Two-electron density-matrix bounds for triplet borylnitrene (H₂BN), (8e, 9o)

The model geometry, chosen for the triplet, is planar C2v, with these bond lengths in Å: B–N 1.45; each B–H 1.21. Angle: H1–B–H2 121°. H is the Coulomb Hamiltonian of 8 electrons in the 9 natural orbitals of a ³A₂ CASSCF/cc-pVDZ solution, with 3 inner orbitals (3 a₁) kept full. This finite model is defined by its integrals in double precision, and its lower bounds say nothing about the continuum.

Orbitals (C2v labels; main atomic weights):
1 (a₁): σ(B–N, B–H); B 2s 43%, H 1s 41%
2 (b₂): σ(B–H); B 2p 50%, H 1s 45%
3 (a₁): σ(B–N); N 2p 50%, B 2p 33%
4 (b₂): N 2p
5 (b₁): π(B–N); N 2p 84%, B 2p 15%
6 (a₁): σ*(B–N); B 2s 44%, N 2p 17%, B 2p 13%
7 (a₁): σ*(B–N, B–H); B 2p 39%, H 1s 37%
8 (b₂): σ*(B–H); B 2p 48%, H 1s 47%
9 (b₁): π*(B–N); B 2p 73%, N 2p 15%, non-valence 12%

The determinant Φ with occupations |222110000⟩ and unpaired spins up lies at −80.2220 hartree. E is H's lowest triplet eigenvalue, in millihartree (mEh) from there, and −E will be called the correlation energy. How closely does each positivity condition bound E, and what does it forbid?

Energy bounds are rounded outwards (lower ones down, upper ones up). The gaps and percentages that follow come from the printed numbers, and are rounded down where marked ≥.

⟨H⟩ is linear in the one- and two-electron density matrices (the moments), so its minimum under conditions that every state obeys is a lower bound, here certified in interval arithmetic. The minimizing moments are called the optimum. With annihilators a, occupations n = a†a and their total N, ⟨B†B⟩ ≥ 0 for any linear combination B of monomials aa (D), a†a† (Q) or a†a (G). For aaa (T1) or a†aa (T2), the three-electron terms cancel in ⟨B†B + BB†⟩ ≥ 0. With S_z = S = 1, the sum rules are ⟨X(N↑ − 5)⟩ = ⟨X(N↓ − 3)⟩ = ⟨XS₊⟩ = 0 for X = 1 or a†a. They fix 10 ↑↑, 15 ↑↓ and 3 ↓↓ electron pairs, and 6, 24 and 15 hole pairs. The 1,367 distinct moments fill blocks of these sizes.
operators | A₁ | A₂ | B₁ | B₂
D, Q, ΔS_z = 0 | 29 | 12 | 16 | 24
D, Q, ΔS_z = ±1 | 10 | 6 | 8 | 12
G, ΔS_z = 0 | 58 | 24 | 32 | 48
G, ΔS_z = ±1 | 29 | 12 | 16 | 24
T1, ΔS_z = ±1/2 | 92 | 72 | 70 | 90
T1, ΔS_z = ±3/2 | 20 | 24 | 18 | 22
T2, ΔS_z = ±1/2 | 312 | 216 | 228 | 297
T2, ΔS_z = ±3/2 | 92 | 72 | 70 | 90

H couples Φ by V = 120 mEh to a function with occupations |221101001⟩ that lies Δ = 1542 above it, so those two alone reach about Δ/2 − √(V² + Δ²/4) = −9.3. Full CI (1,892 ³A₂ functions) gives a state Ψ with the leading weights |222110000⟩ 0.961, |221101001⟩ 0.0043, |220112000⟩ 0.0030, |112111010⟩ 0.0029, |202110020⟩ 0.0027, |112110110⟩ 0.0022 and occupations 1.983, 1.977, 1.975, 1.002, 0.992, 0.024, 0.018, 0.018, 0.011. Ψ proves E ≤ −65.431 and is numerically exact, so a lower bound's gap to that is its own slack. Among cheaper upper bounds, CISD (158 functions) gives −63.2, CISDT (622 functions) gives −64.16 and CISDTQ (1,322 functions) gives −65.409, with excitations counted by orbital occupations.

In the ladder, Pauli caps each spin orbital at one electron. An eigenvalue is the least value of a condition's mean square over B with coefficients of norm 1, and the last column has those below −10⁻⁵ of the next two conditions, at each optimum.
conditions | E ≥ | gap | gap over −E | seconds | eigenvalues
D | −4279 | 4213.569 | 6440% | 1.2 | Q −2.9, G −12
D+Pauli | −3210 | 3144.569 | 4806% | 1.1 | Q −1.0, G −5.0
DQ | −647 | 581.569 | 889% | 1.2 | G −1.4, T1 −0.41
DG | −81.92 | 16.489 | 25% | 1.3 | Q −0.013, T1 −0.014
DQG | −78.93 | 13.499 | 21% | 1.5 | T1 −0.0071, T2 −0.012
DQG+T1 | −70.16 | 4.729 | 7.2% | 2.8 | T2 −0.0033
DQG+T2 | −65.721 | 0.290 | 0.44% | 25 | T1 −0.00003
DQG+T1+T2 | −65.720 | 0.289 | 0.44% | 27 | –

D alone lets orbital 1 [σ(B–N, B–H)] hold 3.74 electrons, and Pauli closes 25% of the D gap.

The D+Pauli optimum violates Q, for example on orbitals 1 [σ(B–N, B–H)], 2 [σ(B–H)], 3 [σ(B–N)] and 4 [N 2p]. Take B₁ = a†₂↑a†₄↑ and B₂ = a†₁↑a†₃↑.
rounded mean of | Ψ | D+Pauli
B₁†B₁ = (1−n₂↑)(1−n₄↑) = 1 − n₂↑ − n₄↑ + n₂↑n₄↑ | 0.000 | 1.700
B₂†B₂ = (1−n₁↑)(1−n₃↑) = 1 − n₁↑ − n₃↑ + n₁↑n₃↑ | 0.000 | 0.969
B₁†B₂ = a₄↑a₂↑a†₁↑a†₃↑ = a†₁↑a†₃↑a₄↑a₂↑ | 0.000 | −2.134
In the last column the cross term's size exceeds the Cauchy–Schwarz limit √(1.700×0.969) = 1.283. For B = B₁ + B₂, ⟨B†B⟩ = 1.700 + 0.969 − 2×2.134 = −1.599, against 0.000 in Ψ. In all, Q closes 82% of the D+Pauli gap. Imposing this 2×2 block alone gives E ≥ −3190, or 0.8% of the gain from Q. All of Q on these 4 orbitals gives E ≥ −1980, or 48% of that gain.

The DQ optimum violates G, for example on orbitals 2 [σ(B–H)] and 4 [N 2p]. For B = a†₂↑a₄↓, B†B = (1−n₂↑)n₄↓ = n₄↓ − n₂↑n₄↓ has the mean 0.001 in Ψ, but −0.141 in that optimum. In all, G closes 98% of the DQ gap. Imposing this inequality alone gains next to nothing. All of G on these 2 orbitals gains next to nothing.

The DG optimum violates Q, for example on orbitals 5 [π(B–N)] and 9 [π*(B–N)]. For B = a†₅↑a†₉↑, B†B = (1−n₅↑)(1−n₉↑) = 1 − n₅↑ − n₉↑ + n₅↑n₉↑ has the mean 0.0008 in Ψ, but −0.0012 in that optimum. In all, Q closes 18% of the DG gap. Imposing this inequality alone gives E ≥ −81.83, or 3.0% of the gain from Q. All of Q on these 2 orbitals gives E ≥ −81.83, or 3.0% of that gain.

The DQG optimum violates T1, for example on orbitals 1 [σ(B–N, B–H)], 5 [π(B–N)] and 9 [π*(B–N)]. Take B₁ = a₅↑a₁↓a₁↑ and B₂ = a₉↓a₉↑a₅↑ (braces are anticommutators).
rounded mean of | Ψ | DQG
{B₁†, B₁} = n₁↑n₁↓n₅↑ + (1−n₁↑)(1−n₁↓)(1−n₅↑) = 1 − n₁↑ − n₁↓ − n₅↑ + n₁↑n₁↓ + n₁↑n₅↑ + n₁↓n₅↑ | 0.9786 | 0.9846
{B₂†, B₂} = n₅↑n₉↑n₉↓ + (1−n₅↑)(1−n₉↑)(1−n₉↓) | 0.0012 | 0.0013
{B₁†, B₂} = [n₅↑ + (1−n₅↑)]a†₁↑a†₁↓a₉↓a₉↑ = a†₁↑a†₁↓a₉↓a₉↑ | −0.0256 | −0.0517
In the last column the cross term's size exceeds the Cauchy–Schwarz limit √(0.9846×0.0013) = 0.0358. For B = B₁ + 14B₂, ⟨B†B + BB†⟩ = 0.9846 + 196×0.0013 − 28×0.0517 = −0.2082, against 0.4970 in Ψ. In all, T1 closes 65% of the DQG gap. Imposing this 2×2 block alone gives E ≥ −78.84, or 1.0% of the gain from T1. All of T1 on these 3 orbitals gives E ≥ −78.82, or 1.3% of that gain.

The DQG optimum violates T2, for example on orbitals 1 [σ(B–N, B–H)], 3 [σ(B–N)] and 6 [σ*(B–N)]. Take B₁ = a†₁↑a₆↓a₃↓ and B₂ = a†₁↑a₆↓a₁↓.
rounded mean of | Ψ | DQG
{B₁†, B₁} = (1−n₁↑)n₃↓n₆↓ + n₁↑(1−n₃↓)(1−n₆↓) = n₁↑ − n₁↑n₃↓ − n₁↑n₆↓ + n₃↓n₆↓ | 0.0064 | 0.0042
{B₂†, B₂} = (1−n₁↑)n₁↓n₆↓ + n₁↑(1−n₁↓)(1−n₆↓) | 0.0045 | 0.0001
{B₁†, B₂} = [(1−n₁↑)n₆↓ − n₁↑(1−n₆↓)]a†₃↓a₁↓ = −(n₁↑ − n₆↓)a†₃↓a₁↓ | −0.0018 | −0.0030
In the last column the cross term's size exceeds the Cauchy–Schwarz limit √(0.0042×0.0001) = 0.0006. For B = B₁ + 2B₂, ⟨B†B + BB†⟩ = 0.0042 + 4×0.0001 − 4×0.0030 = −0.0074, against 0.0172 in Ψ. In all, T2 closes 98% of the DQG gap. Imposing this 2×2 block alone gains next to nothing. All of T2 on these 3 orbitals gives E ≥ −78.88, or 0.4% of the gain from T2.

T2 closes 94% of the DQG+T1 gap. Its eigenvalue −0.0033 at that optimum belongs to B = 0.26 a†₁↓a₃↓a₁↑ − 0.26 a†₁↓a₂↓a₂↑ − 0.23 n₅↓a₁↑ + 0.22 n₇↓a₁↑ − 0.21 a†₁↓a₃↓a₃↑ + …

The optima's moments, here and above, are uncertified. In this selection, n with no arrow counts both spins, and S is an orbital's spin.
rounded mean of | Ψ | DQG+T1+T2 | DQG+T1 | DQG | DQ
n₁ | 1.983 | 1.983 | 1.981 | 1.976 | 1.565
n₂ | 1.977 | 1.976 | 1.971 | 1.967 | 1.316
n₃ | 1.975 | 1.975 | 1.970 | 1.968 | 1.368
n₄ | 1.002 | 1.002 | 1.003 | 1.004 | 0.986
n₅ | 0.992 | 0.992 | 0.996 | 0.995 | 1.227
n₆ | 0.024 | 0.025 | 0.026 | 0.028 | 0.428
n₇ | 0.018 | 0.018 | 0.019 | 0.023 | 0.398
n₈ | 0.018 | 0.018 | 0.019 | 0.022 | 0.245
n₉ | 0.011 | 0.011 | 0.016 | 0.018 | 0.467
a†₆↑a†₆↓a₃↓a₃↑ | −0.055 | −0.055 | −0.057 | −0.067 | −0.180
a†₈↑a†₈↓a₂↓a₂↑ | −0.053 | −0.053 | −0.055 | −0.058 | −0.073
a†₇↑a†₇↓a₁↓a₁↑ | −0.032 | −0.032 | −0.041 | −0.052 | −0.056
S₄·S₅ | 0.246 | 0.246 | 0.244 | 0.242 | 0.029

So −65.720 ≤ E ≤ −65.431. CISD provably holds at least 63.2/78.93 ≥ 80.0% of the correlation energy by DQG, and 63.2/65.720 ≥ 96.1% by DQG+T1+T2.